A particle in a convex octagon

The vertices are A(0, 0), B(4, 0), C(8, 1), D(8, 5), E(3, 8), F(2, 8), G(1, 7) and H(0, 4). Bound the lowest eigenvalue λ of the continuum −∇² with hard walls.

Bounds are rounded outwards (lower ones down, upper ones up), and mean energies are rounded up. Gaps and errors come from the printed bounds.

Each side has a linear function d that vanishes on it, and a point's distance from it is d/|∇d|.

side | function | length | value at (4, 4) | length/distance
AB | d₁ = y | 4 | 4 | 1
BC | d₂ = 4y + 4 − x | √17 | 16 | 17/16
CD | d₃ = 8 − x | 4 | 4 | 1
DE | d₄ = 49 − 3x − 5y | √34 | 17 | 2
EF | d₅ = 8 − y | 1 | 4 | 1/4
FG | d₆ = x + 6 − y | √2 | 6 | 1/3
GH | d₇ = 3x + 4 − y | √10 | 12 | 5/6
HA | d₈ = x | 4 | 4 | 1

The area is S = 51.5, the perimeter P = 27.531, and the last column adds up to Q = 7.4792. As 18d₂ + 11d₄ + 17d₇ = 679, the inradius is R ≤ 679/(18√17 + 11√34 + 17√10) ≤ 3.535. With j = 2.4048255… the first zero of J₀, the classical inequalities for convex regions give:

name | inequality | bound
Hersch | λ ≥ (π/2R)² | 0.1974
Makai | λ ≥ (πP/4S)² | 0.1762
Faber–Krahn | λ ≥ πj²/S | 0.3527
Pólya–Szegő | λ ≤ j²Q/2S | 0.4200
Pólya | λ ≤ (πP/2S)² | 0.7052

Next, |∇ψ|² = (∂yψ)² + (∂xψ)². The longest chords in these directions are 8×(0, 1) (between F and (2, 0)) and 8×(1, 0) (between H and (8, 4)). On a chord t×v, the squared derivative along v costs at least π²/t², so λ ≥ π²(1/64 + 1/64) ≥ 0.3084.

Barta's bound is the infimum of −∇²φ/φ for a positive φ. With φ = d₁^0.2 d₂^0.65 d₃^0.7 d₄^0.45 d₅^0.45 d₆^0.35 d₈^0.85 that ratio is

0.16/d₁² + 3.8675/d₂² + 0.21/d₃² + 8.415/d₄² + 0.2475/d₅² + 0.455/d₆² + 0.1275/d₈² − 1.04/(d₁d₂) + 0.9/(d₁d₄) + 0.18/(d₁d₅) + 0.14/(d₁d₆) − 0.91/(d₂d₃) + 9.945/(d₂d₄) + 2.34/(d₂d₅) + 2.275/(d₂d₆) + 1.105/(d₂d₈) − 1.89/(d₃d₄) + 0.49/(d₃d₆) + 1.19/(d₃d₈) − 2.025/(d₄d₅) − 0.63/(d₄d₆) + 2.295/(d₄d₈) − 0.315/(d₅d₆) − 0.595/(d₆d₈).

Exact Bernstein coefficients on 9 triangles show it to be at least 0.242. At (3.7, 4.1), where d = (4.1, 16.7, 4.3, 17.4, 3.9, 5.6, 11, 3.7), it is 0.2432. This bound is below Faber–Krahn's.

Crouzeix–Raviart elements prove λ₂ ≥ 0.881, so Temple's bound is mean − variance/(0.881 − mean). The trial states are d₁d₂d₃d₄d₅d₆d₇d₈ times a polynomial. The mean energy and variance below belong to the polynomial that is best for Temple, and Rayleigh's upper bound has its own.

degree | terms | mean | variance | Temple | Rayleigh | gap/Rayleigh | time
0 | 1 | 0.4581 | 0.1538 | 0.0944 | 0.4581 | 79% | 10 ms
1 | 3 | 0.4723 | 0.1228 | 0.1718 | 0.4358 | 61% | 10 ms
2 | 6 | 0.4679 | 0.10347 | 0.2174 | 0.4041 | 46% | 20 ms
4 | 15 | 0.4764 | 0.08854 | 0.2575 | 0.3887 | 34% | 30 ms
6 | 28 | 0.4910 | 0.08116 | 0.2828 | 0.3829 | 26% | 40 ms
8 | 45 | 0.4993 | 0.07581 | 0.3006 | 0.3806 | 21% | 70 ms

Lehmann–Goerisch with 1151 quintic finite-element functions gives 0.3786706 ≤ λ ≤ 0.3786708. Measured from the latter, Temple's error at degree 8 is about 40 times Rayleigh's. At B, with 166.0°, ψ grows as r^1.08, but these polynomials as r².